Keeping one direction of a positive remainder for a quartic single well

(a) A particle on the line has H = −d²/dx² + V with V = 4x⁴ + x³/4 (ħ²/2m = 1). E₀ is its lowest energy. Compare V with a solvable potential, then improve that bound by the Cauchy–Schwarz inequality.
(b) As in (a), with V = 4x⁴ + x³/2.

Bounds are rounded outwards (lower ones down, upper ones up). Percentages come from the rounded numbers as printed.

(a) With the harmonic potential V₀ = 25x²/4, H₀ has levels eₙ = (5/2)(2n + 1). It has φ = e^(−5x²/4) at energy e₀ = 5/2 and a gap Δ = 5 above it. The remainder P = V − V₀ + 8/3 is nonnegative,
  V − V₀ + 8/3 = 4x⁴ + x³/4 − 25x²/4 + 8/3 = 4(x² + x/32 − 4/5)² + (3/32)(x + 16/15)² + 67x²/1280 ≥ 0
and dropping it gives E₀ ≥ 5/2 − 8/3 = −1/6.

Keep instead P ≥ |Pφ⟩⟨Pφ|/⟨P⟩ and H₀ ≥ e₀ + Δ(1 − |φ⟩⟨φ|). Their sum exceeds e₀ by at least the lower eigenvalue δ of a 2 × 2 matrix on the span of φ and Pφ, with trace Δ + ⟨P²⟩/⟨P⟩ and determinant Δ⟨P⟩. Averaging over the normalized φ², x is Gaussian with mean 0 and variance 1/5, so ⟨x²⟩ = 1/5, ⟨x³⟩ = 0, ⟨x⁴⟩ = 3/25, ⟨x⁵⟩ = 0, ⟨x⁶⟩ = 3/25, ⟨x⁷⟩ = 0 and ⟨x⁸⟩ = 21/125. Then
  ⟨P⟩ = ⟨4x⁴ + x³/4 − 25x²/4 + 8/3⟩ = 12/25 − 5/4 + 8/3 = 569/300
  ⟨P²⟩ = ⟨16x⁸ + 2x⁷ − 799x⁶/16 − 25x⁵/8 + 2899x⁴/48 + 4x³/3 − 100x²/3 + 64/9⟩ = 336/125 − 2397/400 + 2899/400 − 20/3 + 64/9 = 39487/9000
  trace = 5 + (39487/9000)/(569/300) = 124837/17070 and determinant = 569/60
so E₀ ≥ −1/6 + δ = −1/6 + 124837/34140 − √((124837/34140)² − 569/60) > 1.518. From above, φ itself gives E₀ ≤ −1/6 + 569/300 = 173/100 = 1.73.

So 1.518 ≤ E₀ ≤ 1.730, a gap of 13% of the zero-point energy. Numerically (uncertified) E₀ ≈ 1.6819. On the same scale the lower bounds −0.167 and 1.518 miss it by 110% and 9.7%, and the upper by 2.9%. The projection recovers 91% of what dropping P lost.

(b) With the harmonic potential V₀ = 25x²/4, H₀ has levels eₙ = (5/2)(2n + 1). It has φ = e^(−5x²/4) at energy e₀ = 5/2 and a gap Δ = 5 above it. The remainder P = V − V₀ + 23/8 is nonnegative,
  V − V₀ + 23/8 = 4x⁴ + x³/2 − 25x²/4 + 23/8 = 4(x² + x/16 − 4/5)² + (43/320)(x + 64/43)² + 149/8600 ≥ 0
and dropping it gives E₀ ≥ 5/2 − 23/8 = −3/8.

Averaging over the normalized φ², x is Gaussian with mean 0 and variance 1/5, so ⟨x²⟩ = 1/5, ⟨x³⟩ = 0, ⟨x⁴⟩ = 3/25, ⟨x⁵⟩ = 0, ⟨x⁶⟩ = 3/25, ⟨x⁷⟩ = 0 and ⟨x⁸⟩ = 21/125. Then
  ⟨P⟩ = ⟨4x⁴ + x³/2 − 25x²/4 + 23/8⟩ = 12/25 − 5/4 + 23/8 = 421/200
  ⟨P²⟩ = ⟨16x⁸ + 4x⁷ − 199x⁶/4 − 25x⁵/4 + 993x⁴/16 + 23x³/8 − 575x²/16 + 529/64⟩ = 336/125 − 597/100 + 2979/400 − 115/16 + 529/64 = 41949/8000
  trace = 5 + (41949/8000)/(421/200) = 126149/16840 and determinant = 421/40
so E₀ ≥ −3/8 + δ = −3/8 + 126149/33680 − √((126149/33680)² − 421/40) > 1.498. From above, φ itself gives E₀ ≤ −3/8 + 421/200 = 173/100 = 1.73.

So 1.498 ≤ E₀ ≤ 1.730, a gap of 14% of the zero-point energy (1.68). Numerically (uncertified) E₀ ≈ 1.6779. On the same scale the lower bounds −0.375 and 1.498 miss it by 122% and 11%, and the upper by 3.1%. The projection recovers 91% of what dropping P lost.